Relaxation rate of a facilitated spin chain with additive rates

In equilibrium the sites of an infinite chain independently hold 0 or 1, with probabilities 1/2 and 1/2. Site i is redrawn at a rate equal to the number of the sets {i + 1}, {i + 2} and {i + 3} that hold only 1's. Bound the generator's gap Δ.

All bounds are rounded outwards (lower ones down, upper ones up). The percentage width comes from the printed bounds, as does the percentage after “at least”, which is rounded down.

Minus the generator is H = Σhᵢ, where hᵢ = g(1 − average over site i), and the rate g depends on the context, which is written with a dot for that site. A site with 111 on its right is always mobile, so that string can spread to free any site, and only constants are invariant.

On 2 free sites (in parentheses) between fixed ones, the slowest blocks of H are
(00,01,10,11)001: [[1,−1,0,0], [−1,2,0,−1], [0,0,1,−1], [0,−1,−1,2]]/2, characteristic polynomial x(x − 1)(2x² − 4x + 1), eigenvalues 0, (2 − √2)/2, 1, (2 + √2)/2
(00,01,10,11)010 (and 1 more with this spectrum): [[2,−1,−1,0], [−1,3,0,−2], [−1,0,2,−1], [0,−2,−1,3]]/2, characteristic polynomial x(x − 1)(2x² − 8x + 7), eigenvalues 0, 1, (4 − √2)/2, (4 + √2)/2
(00,01,10,11)011 (and 1 more with this spectrum): [[3,−2,−1,0], [−2,4,0,−2], [−1,0,3,−2], [0,−2,−2,4]]/2, characteristic polynomial x(x − 2)(x² − 5x + 5), eigenvalues 0, (5 − √5)/2, 2, (5 + √5)/2
(00,01,10,11)110: [[4,−2,−2,0], [−2,5,0,−3], [−2,0,4,−2], [0,−3,−2,5]]/2, characteristic polynomial x(x − 2)(x² − 7x + 11), eigenvalues 0, 2, (7 − √5)/2, (7 + √5)/2
(01,11)000: [[1,−1], [−1,1]]/2, eigenvalues 0, 1

On 3 free sites, the slowest blocks of H are
(000,001,010,011,100,101,110,111)001: [[1,−1,0,0,0,0,0,0], [−1,3,0,−1,0,−1,0,0], [0,0,2,−1,0,0,−1,0], [0,−1,−1,4,0,0,0,−2], [0,0,0,0,1,−1,0,0], [0,−1,0,0,−1,3,0,−1], [0,0,−1,0,0,0,2,−1], [0,0,0,−2,0,−1,−1,4]]/2, characteristic polynomial x(x − 1)(x − 2)(2x² − 4x + 1)(2x³ − 10x² + 12x − 3), eigenvalues 0, (2 − √2)/2, 0.340, 1, 1.32, …
(000,001,010,011,100,101,110,111)010: [[2,−1,−1,0,0,0,0,0], [−1,4,0,−2,0,−1,0,0], [−1,0,3,−1,0,0,−1,0], [0,−2,−1,5,0,0,0,−2], [0,0,0,0,2,−1,−1,0], [0,−1,0,0,−1,4,0,−2], [0,0,−1,0,−1,0,3,−1], [0,0,0,−2,0,−2,−1,5]]/2, characteristic polynomial x(x − 1)(x − 2)(2x² − 8x + 7)(2x³ − 14x² + 26x − 11), eigenvalues 0, 0.601, 1, (4 − √2)/2, 2, …

A short certificate, checked exactly, is M = 0.35{h₁,h₂} + 0.2{h₂,h₃} + 0.4{h₃,h₄} + 0.05{h₄,h₅} + 0.07{h₁,h₃} + 0.57{h₂,h₄} + 0.36{h₃,h₅} + 0.6{h₁,h₄} + 0.4{h₂,h₅} + {h₁,h₅} + ΣᵢΣ_P aᵢ(P) g(P) Pᵢ ≥ 0, where h = Σg(P) P, with one projector P for each context:
context | g | a₁, a₂, a₃, a₄, a₅ | g − Σa
·001 | 1 | 0.58, 0.13, −0.38, 0.25, 0.23 | 0.19
·010 | 1 | −0.19, 0.2, 0.1, 0.32, 0.38 | 0.19
·011 | 2 | −0.1, 0.9, −0.05, 0.6, 0.46 | 0.19
·100 | 1 | 0.35, 0.2, 0.02, 0.01, 0.23 | 0.19
·101 | 2 | 0.6, 0, 0.3, 0.63, 0.28 | 0.19
·110 | 2 | 0.37, 0.15, 0.55, 0.5, 0.24 | 0.19
·111 | 3 | 0.55, 0.5, 0.55, 0.8, 0.41 | 0.19
The anticommutators have total weight 1 at each distance up to 4, as in H², and farther terms commute and have products ≥ 0. So the translates of M add up to at most H² − 0.19H, and Δ ≥ 0.19.

Upper bounds. A test function Σₓe^(ikx)uₓ gives Δ ≤ f/S, its Dirichlet form over its variance, per site. Below, [w] is 1 where the string w occurs and 0 elsewhere. For u = [000000] at k = 0, f sums probability × rate × |change|² over one direction of each move that contributes: 00000(1→0)001 1/512 × 1/2 × 9; 00000(1→0)010 1/512 × 1/2 × 4; 00000(1→0)011 1/512 × 1 × 4; 00000(1→0)100 1/512 × 1/2 × 1; 00000(1→0)101 1/512 × 1 × 1; 00000(1→0)110 1/512 × 1 × 1; 00000(1→0)111 1/512 × 3/2 × 1; 10000(1→0)001 1/512 × 1/2 × 4; 10000(1→0)010 1/512 × 1/2 × 1; 10000(1→0)011 1/512 × 1 × 1; 1000(1→0)001 1/256 × 1/2 × 1. S is the Fourier sum of the covariances at all distances. The best few distinct bounds from each length of string, with k the best multiple of π/2 or π/3 for each u:
u | mean | covariance at distance 0, 1, … | k | S | f | Δ ≤
[0] | 1/2 | 1/4 | 0 | 1/4 | 3/8 | 3/2
[00] | 1/4 | 3/16, 1/16 | 0 | 5/16 | 7/16 | 7/5
[01] | 1/4 | 3/16, −1/16 | π | 5/16 | 11/16 | 11/5
[000] | 1/8 | 7/64, 3/64, 1/64 | 0 | 15/64 | 19/64 | 19/15
[100] | 1/8 | 7/64, −1/64, −1/64 | π/2 | 9/64 | 13/64 | 13/9
[0000] | 1/16 | 15/256, 7/256, 3/256, 1/256 | 0 | 37/256 | 19/128 | 38/37
[00000] | 1/32 | 31/1024, 15/1024, 7/1024, 3/1024, … | 0 | 83/1024 | 19/256 | 76/83
[000000] | 1/64 | 63/4096, 31/4096, 15/4096, 7/4096, … | 0 | 177/4096 | 19/512 | 152/177
Optimizing u on 2, 3, 7, 9 sites (2, 4, 64, 256 parameters, 0.7 s) gives Δ ≤ 1.35, 1.17, 0.697, 0.625.

Lower bounds. Let εₘ be the least nonzero level of m consecutive terms with the worst fixed boundary. Terms more than 3 apart commute, so their products are ≥ 0, and ‖h‖ ≤ 3. Squaring the block and adding its translates, as Knabe did, then gives Δ ≥ (mεₘ − 3² × 3)/(m − 3), which no length below makes positive. More flexibly, a semidefinite program makes Σᵢⱼhᵢhⱼ/(m − |i − j|) − γΣhᵢ/m + Y⊗1 − 1⊗Y ≥ 0 on the block, where Y acts on the excited states of m − 1 terms, within each class of strings that they connect. Over all translates Y cancels and only distant products are missing, so H² ≥ γH and Δ ≥ γ.
m | largest matrix | εₘ ≥ | that boundary | unknowns in Y | γ | seconds
4 | 16 | 0.2928 | …001 | 203 | 0.185 | 0.1
5 | 32 | 0.2928 | …001 | 875 | 0.296 | 0.5
6 | 64 | 0.2928 | …001 | 3627 | 0.371 | 15
7 | 128 | 0.2928 | …001 | – | not run | 0.08
8 | 256 | 0.2928 | …001 | – | not run | 0.3

What mattered at m = 5. Each version of that inequality is limited by a worst block state (uncertified), whose products at distance 0, 1, … add up to about the best γ, in units of its energy. With Y = 0 it has ≈0, 23, 7, 6, 64% of its energy on successive terms, whereas Y forces equal shares.
version | % of its energy in the leading contexts | products by distance | γ
Y = 0 | ·001: 83, ·010: 7, ·100: 7, ·011: 1, the rest: 2 | 1.035, −0.058, −0.194, −1.222, ≈0 | none
no products beyond distance 3 | ·001: 38, ·010: 18, ·011: 16, ·101: 9, the rest: 19 | 1.431, 0.088, −0.380, −0.920 | 0.218
full | ·001: 38, ·010: 19, ·011: 17, ·101: 8, the rest: 18 | 1.427, 0.105, −0.387, −0.893, 0.046 | 0.296

So 0.371 ≤ Δ ≤ 0.625, a width of 41% of the upper bound. The level ε₈ ≤ 0.2929, with ≈0, ≈0, ≈0, ≈0, ≈0, ≈0, 50, 50% of its energy on successive terms, lies at least 21% below Δ: the ends put it inside the bulk gap.